Is there a gap in a qubit chain with the moves 0010 ↔ 1000 and 0110 ↔ 1100?

Each site of an infinite chain has the states |0⟩, |1⟩, and H = Σhᵢ, where hᵢ acts on 4 consecutive sites as P₁ + P₂ + P₃, with orthogonal projectors on
P₁: |0010⟩ − 2|1000⟩
P₂: 3|0110⟩ − 2|1100⟩
P₃: |1101⟩
Bound Δ, the infimum of the positive spectrum over all finite defects and domain walls between zero-energy states.

All bounds are rounded outwards (lower ones down, upper ones up). The percentage width comes from the printed bounds, as does the percentage after “at least”, which is rounded down.

The moves conserve the count N(1). Up to period 3, the repeating patterns on which no term acts are 0, 1 and 01.

Upper bounds. H maps a finite defect in such patterns only to other shapes and positions of it, and any positive level among these is at least Δ (z is the Bloch phase per step, tried at ±1). A search of hundreds of defects for low levels gave these examples:
- …111 00 111… and …111 0110 111… form a closed class, which stays in place. On it 13H = [[4,−6], [−6,35]]. Here the lowest level is (39 − √1105)/26 ≤ 0.2215.
- …000 1 000… only hops, in steps of 2. On it 5H = 5 − 2z − 2z⁻¹. At z = 1 this is 1/5.
- …0101 10 111… and …0101 1100 111… form a closed class, which stays in place. On it 13H = [[22,−6], [−6,4]]. Here the lowest level is (13 − 3√13)/13 ≤ 0.1680.
- …000 110 111… reaches more than 1000 shapes. Keeping 3, 10, 40, 200, 1000 of them, always adding the narrowest neighbour (widths up to 5, 8, 14, 30, 65), and minimizing ⟨H²⟩/⟨H⟩, which ignores zero modes, gives Δ ≤ 0.681, 0.315, 0.0423, 0.03109, 0.03109.

On 5 sites, h₁+h₂ splits the strings on which it acts into connected classes:
00010 01000 (and 3 more with this spectrum): [[1,−2], [−2,4]]/5, eigenvalues 0, 1
00110 01100 10010 11000: [[45,−30,0,0], [−30,65,0,−30], [0,0,13,−26], [0,−30,−26,72]]/65, characteristic polynomial x(x − 1)(845x² − 1690x + 457), eigenvalues 0, (65 − 2√485)/65, 1, (65 + 2√485)/65
01101 11001: [[22,−6], [−6,4]]/13, characteristic polynomial 13x² − 26x + 4, eigenvalues (13 − 3√13)/13, (13 + 3√13)/13
11010 (and 2 more with this spectrum): 1

On 7 sites, h₁+h₂+h₃+h₄ has these lowest classes:
the 9 strings connected to 0000110: eigenvalues 0.0247, 0.111, 0.318, 0.532, …
0001101 0011001 0100101 0110001 1001001 1100001: [[110,−30,0,0,0,0], [−30,65,0,−30,0,0], [0,0,13,−26,0,0], [0,−30,−26,117,0,−30], [0,0,0,0,13,−26], [0,0,0,−30,−26,72]]/65, eigenvalues 0.00365, 0.107, 0.633, 1.12, …
the 9 strings connected to 0010110: eigenvalues 0.0172, 0.0576, 0.193, 0.577, …
0011010 0100110 0101100 0110010 0111000 1001010 1100010 1101000: [[110,0,0,−30,0,0,0,0], [0,45,−30,0,0,0,0,0], [0,−30,65,0,−30,0,0,0], [−30,0,0,78,−26,0,−30,0], [0,0,−30,−26,72,0,0,0], [0,0,0,0,0,13,−26,0], [0,0,0,−30,0,−26,85,−26], [0,0,0,0,0,0,−26,117]]/65, eigenvalues 0.0284, 0.228, 0.573, 1, …
0011011 0110011 1001011 1100011: [[110,−30,0,0], [−30,65,0,−30], [0,0,13,−26], [0,−30,−26,72]]/65, characteristic polynomial 845x⁴ − 3380x³ + 4097x² − 1434x + 16, eigenvalues 0.0115, 0.582, 1.42, 1.99

Lower bounds. Let εₘ be the least nonzero level of m consecutive terms with open ends. Terms more than 3 apart commute, so their products are ≥ 0, and ‖h‖ ≤ 1. Squaring the block and adding its translates, as Knabe did, then gives Δ ≥ (mεₘ − 3²)/(m − 3), which no length below makes positive. More flexibly, a semidefinite program makes Σᵢⱼhᵢhⱼ/(m − |i − j|) − γΣhᵢ/m + Y⊗1 − 1⊗Y ≥ 0 on the block, where Y acts on the excited states of m − 1 terms, within each class of strings that they connect. Over all translates Y cancels and only distant products are missing, so H² ≥ γH and Δ ≥ γ.
m | largest matrix | εₘ ≥ | in the class of | unknowns in Y | γ | seconds
4 | 9 | 0.00365 | 0001101 | 67 | fails (≈ −0.80) | 0.08
5 | 17 | 0.00365 | 00011011 | 254 | fails (≈ −0.046) | 0.2
6 | 33 | 0.00365 | 000110111 | 838 | 0.00897 | 1
7 | 57 | 0.00365 | 0001101110 | 2781 | 0.03034 | 9
8 | 96 | 0.000920 | 00101010110 | – | not run | 0.2
9 | 181 | 0.000920 | 000101010110 | – | not run | 0.3

What mattered at m = 6. Each version of that inequality is limited by a worst block state (uncertified), whose products at distance 0, 1, … add up to about the best γ, in units of its energy. With Y = 0 it has 2, ≈0, 45, <1, 6, 47% of its energy on successive terms, whereas Y forces equal shares.
version | % of its energy in the leading parts of h | products by distance | γ
Y = 0 | P₂: 53, P₁: 47 | 1.000, −0.220, −0.085, −1.428, ≈0, 0.031 | none
no products beyond distance 3 | P₁: 44, P₂: 42, P₃: 14 | 1.000, −0.381, −0.386, −0.486 | none
full | P₂: 56, P₁: 38, P₃: 6 | 1.0000, −0.4335, −0.4172, −0.1930, 0.0485, 0.0042 | 0.00897

So 0.03034 ≤ Δ ≤ 0.03109, a width of 2.4% of the upper bound. The level ε₉ ≤ 0.000921, with ≈0, <1, ≈0, 3, 1, 32, 7, 19, 38% of its energy on successive terms, lies at least 96% below Δ: the ends put it inside the bulk gap.